Symmetry sectors of the spin-1/2 XXZ model on a bow tie

The bonds ⟨ij⟩ are 1–2, 1–3, 2–3, 3–4, 3–5, 4–5. H = Σ J [SᵢˣSⱼˣ + SᵢʸSⱼʸ + Δ SᵢᶻSⱼᶻ], in the sector whose total Sᶻ is N below its maximum. Enclose the lowest eigenvalue E₀, and find its symmetry, for
  (a) N = 2; J = 4; Δ = 0
  (b) N = 2; J = 4 on 1–2, 4–5 and 8 elsewhere; Δ = 3

Bounds are rounded outwards (lower ones down, upper ones up), and the distance from E₀ to the levels of any other sector is rounded down.

(a) Split the 10 states by their signs under the site swap (1 2)(4 5) and the site swap (1 4)(2 5). In a sector, the amplitudes of a few configurations fix the rest, and each row below gives Hψ at one of them.

Sector (+ +), on ↓↓↑↑↑, ↓↑↓↑↑, ↓↑↑↓↑, ↓↑↑↑↓: [[0, 4, 0, 0], [2, 2, 2, 2], [0, 4, 0, 4], [0, 4, 4, 0]]. Its characteristic polynomial is x⁴ − 2x³ − 40x² − 32x + 128 = (x + 4)(x³ − 6x² − 16x + 32). At x = −3 − u, x³ − 6x² − 16x + 32 is −(u³ + 15u² + 47u + 1), which has no zero for u ≥ 0. The lowest root is −4.

Sector (+ −), on ↓↓↑↑↑, ↓↑↓↑↑: [[0, 4], [2, 2]]. Its polynomial is x² − 2x − 8 = (x − 4)(x + 2). The lowest root is −2.

Sector (− +), on ↓↑↓↑↑, ↓↑↑↓↑: [[−2, 2], [4, 0]]. Its polynomial is x² + 2x − 8 = (x − 2)(x + 4). The lowest root is −4.

Sector (− −), on ↓↑↓↑↑, ↓↑↑↑↓: [[−2, 2], [4, 0]]. Its polynomial is that of (− +).

So E₀ = −4, in sectors (+ +), (− +) and (− −). Every level of the other sector is at least 2.00 higher.

(b) Split the 10 states by their signs under the site swap (1 2)(4 5) and the site swap (1 4)(2 5).

Sector (+ +), on ↓↓↑↑↑, ↓↑↓↑↑, ↓↑↑↓↑, ↓↑↑↑↓: [[6, 8, 0, 0], [4, −10, 4, 4], [0, 8, −6, 4], [0, 8, 4, −6]]. Its polynomial is x⁴ + 16x³ − 88x² − 1280x + 2000 = (x + 10)(x³ + 6x² − 148x + 200). At x = −16.02 − u, x³ + 6x² − 148x + 200 is −(u³ + 42.06u² + 429.6812u + 0.576…), and at x = −16.01 it has the other sign, about 3.72. The factor x + 10 vanishes at −10. So the lowest root lies between −16.02 and −16.01.

Sector (+ −), on ↓↓↑↑↑, ↓↑↓↑↑: [[6, 8], [4, −10]]. Each diagonal entry, less the sizes of the rest of its row, gives the start of a Gershgorin disc: −2, −14. So no level is below −14.

Sector (− +), on ↓↑↓↑↑, ↓↑↑↓↑: [[−14, 4], [8, −6]]. Its polynomial is x² + 20x + 52. The lowest root is −10 − 4√3 ≈ −16.9282.

Sector (− −), on ↓↑↓↑↑, ↓↑↑↑↓: [[−14, 4], [8, −6]]. Its polynomial is that of (− +).

So E₀ = −10 − 4√3 ≈ −16.9282, in sectors (− +) and (− −). Every level of the other sectors is at least 0.90 higher. A bound from the fully symmetric sector alone would have been false.